Gap of an XYZ ferromagnet at its factorizing field on the triangular lattice

Spins ½ sit on the triangular lattice (each site has 6 neighbours). H sums a term h over the bonds: P + (2/3)Q, where P projects on |↑↑⟩ − 2|↓↓⟩ and Q on the singlet. Bound the least nonzero level Δ in the limit of large tori.

All bounds are rounded outwards (lower ones down, upper ones up). The percentage width comes from the printed bounds.

In Pauli matrices, h = 5/12 − (11/30)XX′ + (1/30)YY′ + (1/12)ZZ′ − (3/20)(Z + Z′). The two uniform products of |↑⟩ ± (√2/2)|↓⟩ have zero energy, and overlap by 1/3 per site.

Upper bounds. Call one ground state's spin 0 and the orthogonal spin 1. Then h gives 01 the energy 11/15 and 11 the energy 1/5, with amplitude 1/15 for 01 ↔ 10 and −√2/5 for 01 ↔ 11. Waves of a few flips become orthogonal to both ground states on large tori. One flip spread evenly over all sites costs 6 × 4/5 = 24/5. The normalized uniform waves of one flip and two on bonds have the matrix [[24/5,−2√6/5], [−2√6/5,39/5]], whose lowest level gives Δ ≤ 4.51. The best one-flip Bloch wave found gives Δ ≤ 4.21. Bloch waves of all configurations within 1 move of one flip (4 per cell, 0.02 s) give 4.13, and 97.8% of the best one's weight is on single flips. Allowing up to 5 moves gains nothing in the first 3 digits.

Lower bounds come from H² ≥ γH. In H², products of disjoint bonds are ≥ 0, and adjacent ones obey {h,h′} ≥ −c(h + h′), with c set by the worse parity sector of three spins:
on ↓↑↑, ↑↓↑, ↑↑↓, ↓↓↓: h + h′ = [[8,−5,0,−6], [−5,10,−5,0], [0,−5,8,−6], [−6,0,−6,24]]/15, {h,h′} = [[30,−40,61,−102], [−40,50,−40,60], [61,−40,30,−102], [−102,60,−102,288]]/225, c = 31/120
Also (2/3)h ≤ h² ≤ h. So each bond is left with γ = 2/3 − 10 × 31/120 ≈ −1.9, which proves nothing.

Knabe's argument squares the star of bonds at each site, which counts each adjacent pair once and each h² twice. The star of 6 has gap ≥ 0.692. Then each bond is left with γ = 0.692 + 0.692 − 1, and Δ ≥ 0.384.
The triangles of bonds have gap 6/5. Square each instead, correct the count of h², and pay c for the adjacent pairs left over. Then each bond is left with γ = 2 × 6/5 − 1 − 6 × 31/120 ≈ −0.15, which proves nothing.

A semidefinite program instead splits H² − γH, sharing out its nearby products and each P and Q among clusters so that every cluster's operator is ≥ 0:
clusters added | shapes so far | unknown weights | Δ ≥ | seconds
three connected sites | 3 | 6 | 0.158 | 0.03
a site with its neighbours and all their mutual bonds | 4 | 19 | 2.92 | 0.2
all connected sets of 4 | 11 | 71 | 2.92 | 0.3
all connected sets of 5 | 33 | 377 | 3.26 | 0.8
Without the products of disjoint bonds, the last row would give 1.32.

So 3.26 ≤ Δ ≤ 4.13, a width of 21% of the upper bound.